Bounds from closed walks for the Hubbard model on the square bilayer at n = 1

Spin-½ electrons move on an infinite two-dimensional lattice with sites A and B in each cell. Each cell's bonds, with the far end's cell offset in brackets, are of two types:
  α: A–A(1,0), B–B(1,0), A–A(0,1), B–B(0,1)
  β (between the layers): A–B
Each site has five bonds.

  H = −Σ_bonds t T_ij + Σ_sites U d_i,

with T_ij = Σ_σ (c†_iσ c_jσ + h.c.), n_i = n_i↑ + n_i↓ and d_i = n_i↑ n_i↓. Here t = 1 and U = 8. There is n = 1 electron per site, and e is the ground-state energy per site. What do closed walks prove about e and ⟨d⟩?

Bounds are rounded outwards (lower ones down, upper ones up), and a tiny safety margin can shift even round values. Gaps come from the printed bounds.

The Langer–Mattis bound. The lattice is bipartite, so averaging over particle–hole conjugation makes every ⟨n_iσ⟩ = ½. Then b_iσ = (2n_i,−σ − 1)c_iσ has {b, b†} = 1 and ⟨{c, b†}⟩ = 0, so c and b obey Pauli's principle as two orbitals would. Since d = (c†b + b†c)/4 + n_σ/2, H is quadratic in them apart from U/4 per site, and a level ε of the hopping matrix gives the block [[ε, 1], [1, 0]] for each spin. Filling the negative levels gives
  e ≥ 2 − avg √(ε² + 4),
where avg is the mean over that matrix's spectrum. The Fermi sea in a staggered magnetic field ±Δ has ⟨d_i⟩ = ¼ − m_i², m_i being its staggered shift of ⟨n_i↑⟩. With |U|m² ≥ 2Δm − Δ²/|U|,
  e ≤ 2 + Δ²/8 − avg √(ε² + Δ²).

At wave vector k the levels solve ε² + (4 cos k₁ + 4 cos k₂)ε + 3 + 2 cos 2k₁ + 4 cos(k₁ + k₂) + 4 cos(k₁ − k₂) + 2 cos 2k₂ = 0. Let w count the walks of j steps to each site. Then Σw², averaged over the start, is M_2j = avg ε^2j.
  From A (and likewise B), by j:
    1: 1 on A(−1,0), A(0,−1), B, A(0,1), A(1,0). Σw² = 5.
    2: 5 on A; 2 on A(−1,−1), B(−1,0), A(−1,1), B(0,−1), B(0,1), A(1,−1), B(1,0), A(1,1); 1 on A(−2,0), A(0,−2), A(0,2), A(2,0). Σw² = 61.
    3: 13 on B; 12 on 4 sites; 6 on 4 sites; 3 on 12 sites; 1 on 4 sites. Σw² = 1001.
    4: 61 on A; 40 on 4 sites; 36 on 4 sites; 22 on 4 sites; 12 on 8 sites; 6 on 4 sites; 4 on 12 sites; 1 on 4 sites. Σw² = 18733.
    5: 221 on B; 195 on 4 sites; 140 on 4 sites; 90 on 4 sites; 80 on 8 sites; 35 on 4 sites; 30 on 4 sites; 20 on 8 sites; 10 on 8 sites; 5 on 12 sites; 1 on 4 sites. Σw² = 375745.
    6: 1001 on A; 786 on 4 sites; 690 on 4 sites; 480 on 4 sites; 360 on 8 sites; 210 on 4 sites; 170 on 4 sites; 150 on 8 sites; 60 on 8 sites; 51 on 4 sites; 30 on 8 sites; 20 on 4 sites; 15 on 8 sites; 6 on 12 sites; 1 on 4 sites. Σw² = 7858225.
So M_2 = 5, M_4 = 61, M_6 = 1001, M_8 = 18733, M_10 = 375745 and M_12 = 7858225.

In x = ε², the square root has negative even derivatives and positive odd ones. So Gauss's quadrature overestimates its mean, and Radau's, with an extra node at x = 0, underestimates it.
  One Gauss node, at M_2: e ≥ 2 − √(5 + 4) ≥ −1.0000.
  One Radau node, at M_4/M_2 = 12.2 with weight M_2²/M_4 = 25/61, and Δ = 3.5: 2 + 1.53125 − (36/61) × 3.5 − (25/61)√(12.2 + 12.25) gives e ≤ −0.5608.
More nodes are zeros of the orthogonal polynomials P_(j+1) = εP_j − a_j P_(j−1), with a_j = 5, 7.2, 107/15, 1945/321, 261220/41623, ≈6.2250. Numbers marked ≈ are rounded from exact fractions, which the later steps use. An equation with ≈ has rounded coefficients, and the nodes solve the exact one. Each sum is of weight × square root, and its bound is certified from unrounded values.
  Gauss, to M_6: 3x² − 58x + 107 = 0 at 2.06550 and 17.26784; 0.80697 × 2.46282 + 0.19303 × 4.61171 ≈ 2.87762, so e ≥ −0.8777.
  Radau, to M_8, Δ = 3.5: 107x² − 2717x + 11726 = 0 at 5.51251 and 19.88001; 0.39809 × 3.50000 + 0.48484 × 4.21456 + 0.11707 × 5.66833 ≈ 4.10029, so e ≤ −0.5690.
  Gauss, to M_10: 1167x³ − 36957x² + 269486x − 261220 = 0 at 1.14161, 9.18896 and 21.33781; 0.64260 × 2.26751 + 0.27655 × 3.63166 + 0.08085 × 5.03367 ≈ 2.86841, so e ≥ −0.8685.
  Radau, to M_12, Δ = 3.5: x³ − 37.893x² + 388.99x − 906.03 ≈ 0 at 3.29466, 12.37309 and 22.22566; 0.29974 × 3.50000 + 0.46885 × 3.94267 + 0.17132 × 4.96217 + 0.06009 × 5.87160 ≈ 4.10055, so e ≤ −0.5693.
Walks of 16 steps give −0.8674 ≤ e ≤ −0.5693, and of 24 or 32 steps give −0.8673 ≤ e ≤ −0.5693, in <0.1 s. By Radau's rule the lower formula is at most −0.8672.

Anderson's bound instead spreads one cell of H − μN over equivalent terms of an operator h on the sites A01 A10 A11 B11 A12 A21, numbered from 1, and takes its lowest level over all particle numbers. Sites are named by position, so B10 is site B of cell (1,0). The best weights, at μ = 4, round to
  h = −4(T_13 + T_23 + T_35 + T_36)/4 − T_34 + 16 d_3 − 8 n_3.
With 0, 1, 2, … electrons the lowest levels are about 0.00, −8.58, −10.000, −10.000, −10.000, −10.000, −10.000, −10.000, −10.000, −10.000, −10.000, −8.58, 0.00. The proved minimum gives e ≥ [−10.0001 + 4 × 2]/2 ≥ −1.0001.
Below, U varies, and the best bounds' gap is relative to |upper bound|.
U | Langer–Mattis | cluster | upper bound | gap
2 | −1.4534 | −1.7913 | −1.3378 | 8.6%
4 | −1.1944 | −1.4495 | −0.9534 | 25%
8 | −0.8673 | −1.0001 | −0.5693 | 52%
16 | −0.5425 | −0.5352 | −0.3042 | 76%
32 | −0.2993 | −0.2361 | −0.1551 | 52%
The cluster is better at U = 16 and 32. At large U the two formulas tend to −10/|U| and −5/|U|.

Thus, at U = 8, −0.8673 ≤ e ≤ −0.5693. The lower bound comes from walks of 32 steps, by a separate certificate that is not shown. Since e is concave in U with slope ⟨d⟩, the chord to U = 32 gives ⟨d⟩ ≥ (−0.2361 + 0.5693)/24 ≥ 0.013, and that to U = 2 gives ⟨d⟩ ≤ (−0.5693 + 1.4534)/6 ≤ 0.148. Uncertified, the lower formula's slope is 0.062, and a mean-field state with about the energy of the upper bound has 0.060.